Ising octahedron of six spins with a staggered mode

With Pauli matrices X, Y, Z, and no cut-off on the quanta, whose energy is the unit,
H = h + a†a + gV(a + a†), g = 0.2,
h = 0.5(X₁ + X₂ + X₃ + X₄ + X₅ + X₆) + Z₁Z₂ + Z₁Z₃ + Z₁Z₄ + Z₁Z₅ + Z₂Z₃ + Z₂Z₄ + Z₂Z₆ + Z₃Z₅ + Z₃Z₆ + Z₄Z₅ + Z₄Z₆ + Z₅Z₆,
V = Z₁ − Z₂ − Z₃ − Z₄ − Z₅ + Z₆.
Enclose the lowest energy E.

Bounds are rounded outwards (lower ones down, upper ones up). Gaps come from the printed numbers.

h has the lowest level −5.6838. With |A|² = A†A, dropping |a + gV|² leaves h − 0.04V² ≥ −6.401, where
V² = 6 − 2(Z₁Z₂ + Z₁Z₃ + Z₁Z₄ + Z₁Z₅ − Z₁Z₆ − Z₂Z₃ − Z₂Z₄ − Z₂Z₅ + Z₂Z₆ − Z₃Z₄ − Z₃Z₅ + Z₃Z₆ − Z₄Z₅ + Z₄Z₆ + Z₅Z₆).
The bound ignores the commutators
C = [h, V] = −i(Y₁ − Y₂ − Y₃ − Y₄ − Y₅ + Y₆),
D = [V, C] = −2(X₁ + X₂ + X₃ + X₄ + X₅ + X₆),
C†C = 6 − 2(Y₁Y₂ + Y₁Y₃ + Y₁Y₄ + Y₁Y₅ − Y₁Y₆ − Y₂Y₃ − Y₂Y₄ − Y₂Y₅ + Y₂Y₆ − Y₃Y₄ − Y₃Y₅ + Y₃Y₆ − Y₄Y₅ + Y₄Y₆ + Y₅Y₆).

Eigenstates have ⟨[H, Va]⟩ = ⟨(C − V)a − gV²⟩ = 0. Adding cg times this and its adjoint turns the square into |a + g(1 − c)V − gcC|², and leaves h − g²[(1 + c²)V² − c(1 − c)D + c²C†C]. Its lowest level, a lower bound on E for any c, is at least −6.394 at c = 0.03, −6.391 at 0.05, −6.389 at 0.1, −6.394 at 0.15 and −6.406 at 0.2 (near the best of eleven values tried, 10 ms in all). For c = 0.1 the operator is
h − 0.0404V² + 0.0036D − 0.0004C†C = −0.2448 + 0.4928(X₁ + X₂ + X₃ + X₄ + X₅ + X₆) + 0.0008(Y₁Y₂ + Y₁Y₃ + Y₁Y₄ + Y₁Y₅ − Y₁Y₆ − Y₂Y₃ − Y₂Y₄ − Y₂Y₅ + Y₂Y₆ − Y₃Y₄ − Y₃Y₅ + Y₃Y₆ − Y₄Y₅ + Y₄Y₆ + Y₅Y₆) + 1.0808(Z₁Z₂ + Z₁Z₃ + Z₁Z₄ + Z₁Z₅ + Z₂Z₆ + Z₃Z₆ + Z₄Z₆ + Z₅Z₆) − 0.0808(Z₁Z₆ + Z₂Z₅ + Z₃Z₄) + 0.9192(Z₂Z₃ + Z₂Z₄ + Z₃Z₅ + Z₄Z₅).

The adiabatic bound works with the coordinate q = (a + a†)/2 instead. The zero-point energy of an oscillator of frequency κ gives a†a ≥ (1 − κ²)q² − (1 − κ)/2, and what is left can be minimized at each q. The lowest level of h + 0.4qV is concave in q, so it lies above its chords, and its slope is at most 2.4 in size. At q = 0, ±0.2, …, ±1.4 it is at least −5.684, −5.868, −6.181, −6.532, −6.905, −7.295, −7.697, −8.11. With κ = 0.2 the worst piece is −5.285 − 2.01q + 0.96q² − 0.4, at q ≈ 1.047, so E ≥ −6.738. A finer and wider grid gives −6.736 at κ = 0.25, and a coherent state at q = 1 gives E ≤ −6.294.

Ritz gives −6.039 with 1 quantum, −6.213 with 2, −6.321 with 4 and −6.334394 with 8. From below, E ≥ x if every 64×64 pivot Fₙ = h + n − x − (n + 1)g²VFₙ₊₁⁻¹V is positive, where a completed square shows Fₙ ≥ n/2 for large n. With that and Ritz at 19 quanta, E is in [−6.3344135, −6.3344134] (60 ms). Relative to the shift from h's level (≈ 0.651) the gaps are 10% (square), 8.4% (commutator) and 62% (adiabatic).

uncertified means | h | V² | D | C†C
lowest level at c = 0 | −5.45 | 23.72 | 6.45 | 4.43
at c = 0.1 | −5.44 | 24.01 | 6.37 | 4.50
Ritz state, with ⟨a†a⟩ ≈ 0.91 | −5.36 | 24.86 | 5.98 | 5.79

As g varies, with the lower bounds on the left:
g | square | commutator (c) | adiabatic (κ) | E | coherent state
0.05 | −5.715 | −5.713 (0.15) | −5.776 (0.85) | [−5.708, −5.707] | −5.683
0.1 | −5.818 | −5.812 (0.15) | −5.987 (0.6) | [−5.791, −5.790] | −5.710
0.15 | −6.027 | −6.018 (0.1) | −6.294 (0.4) | [−5.976, −5.975] | −5.907
0.2 | −6.401 | −6.389 (0.1) | −6.736 (0.25) | [−6.335, −6.334] | −6.294
0.3 | −7.806 | −7.796 (0.05) | −8.209 (0.1) | [−7.749, −7.748] | −7.729
0.4 | −10.112 | −10.105 (0.03) | −10.549 (0.05) | [−10.069, −10.068] | −10.057